Two strictly correlated electrons in a double dot

In continuous three-dimensional space, the density ρ is a sum of normalized Gaussians ∝ exp(−a|r − R|²) with centres R on the z axis: weight 1 with a = 1 at z = 0 and weight 1 with a = 1 at z = 1.5. At distance d the two electrons repel with 1/d. V is the least mean repulsion of any plan, a joint distribution of their positions with density ρ.

Bounds on V are rounded outwards (lower ones down, upper ones up). Percentages come from the printed numbers.

Let s be the distance from the z axis. Each electron has ⟨z⟩ = 0.75, a variance of 1.063 in z, and ⟨s²⟩ = 1.000. The mean d² is at most 4(1.063 + 1.000), which would need a fixed centre of mass. As 1/d is falling and convex in d², V ≥ 0.3481, which misses by 7.8% of V (in percentages, the best upper bound below stands for V). Independent electrons would repel by 0.688 (uncertified).

Putting them on opposite sides of the axis keeps ρ and maximizes d² = (z − z′)² + (s + s′)², which leaves a transport problem in the half-plane of (z, s). On a mesh, a plan that pairs cells gives an upper bound. A bilinear Kantorovich potential with u(r) + u(r′) ≤ 1/d everywhere gives V ≥ ∫ρu. Both allow for the curvature of 1/d, at most 2/d³, inside the cells, and for the density beyond the mesh.
cells | V ≥ | V ≤ | gap/V | time
18×6 | 0.333 | 0.384 | 14% | 0.2 s
30×10 | 0.3677 | 0.3796 | 3.2% | 0.3 s
48×16 | 0.3751 | 0.3784 | 0.87% | 2 s
72×24 | 0.37674 | 0.37792 | 0.31% | 11 s
108×36 | 0.37725 | 0.37775 | 0.13% | 120 s

Moving the dots, with their shapes fixed (72×24 cells):
centres | V ≥ | V ≤
0, 0.375 | 0.4378 | 0.4395
0, 0.75 | 0.4234 | 0.4250
0, 2.25 | 0.3226 | 0.3236

The rest is uncertified, from the finest mesh. For an electron at a given z, the table has the density per unit length, the mean number to its left, its partner's mean position and distance, u on and off the axis, and half the Hartree potential on the axis, which an independent partner would give. Only the potentials' slopes are comparable.
z | per length | number to the left | partner's z | distance | u, s = 0 | u, s = 0.9 | ½v_H
−1 | 0.21 | 0.08 | 1.4 | 2.7 | 0.130 | 0.099 | 0.62
−0.5 | 0.45 | 0.24 | 1.6 | 2.7 | 0.199 | 0.158 | 0.77
0 | 0.62 | 0.52 | 1.8 | 2.6 | 0.267 | 0.211 | 0.89
0.5 | 0.65 | 0.84 | 1.6 | 2.6 | 0.328 | 0.250 | 0.94
1 | 0.65 | 1.16 | −0.1 | 2.6 | 0.329 | 0.250 | 0.94
1.5 | 0.62 | 1.48 | −0.3 | 2.6 | 0.267 | 0.211 | 0.89
2 | 0.45 | 1.76 | −0.1 | 2.7 | 0.199 | 0.158 | 0.77
2.5 | 0.21 | 1.92 | 0.1 | 2.7 | 0.130 | 0.099 | 0.62

The plan has a correlation coefficient of −0.65 along the axis and −0.77 across it. Its mean d² is 7.056, against the limit of 8.25, and d has mean 2.653 and spread 0.13. With 1.00 electrons below z = 0.75, both lie on one side of it with probability 0.003; the least possible is 0, and independence gives 0.50.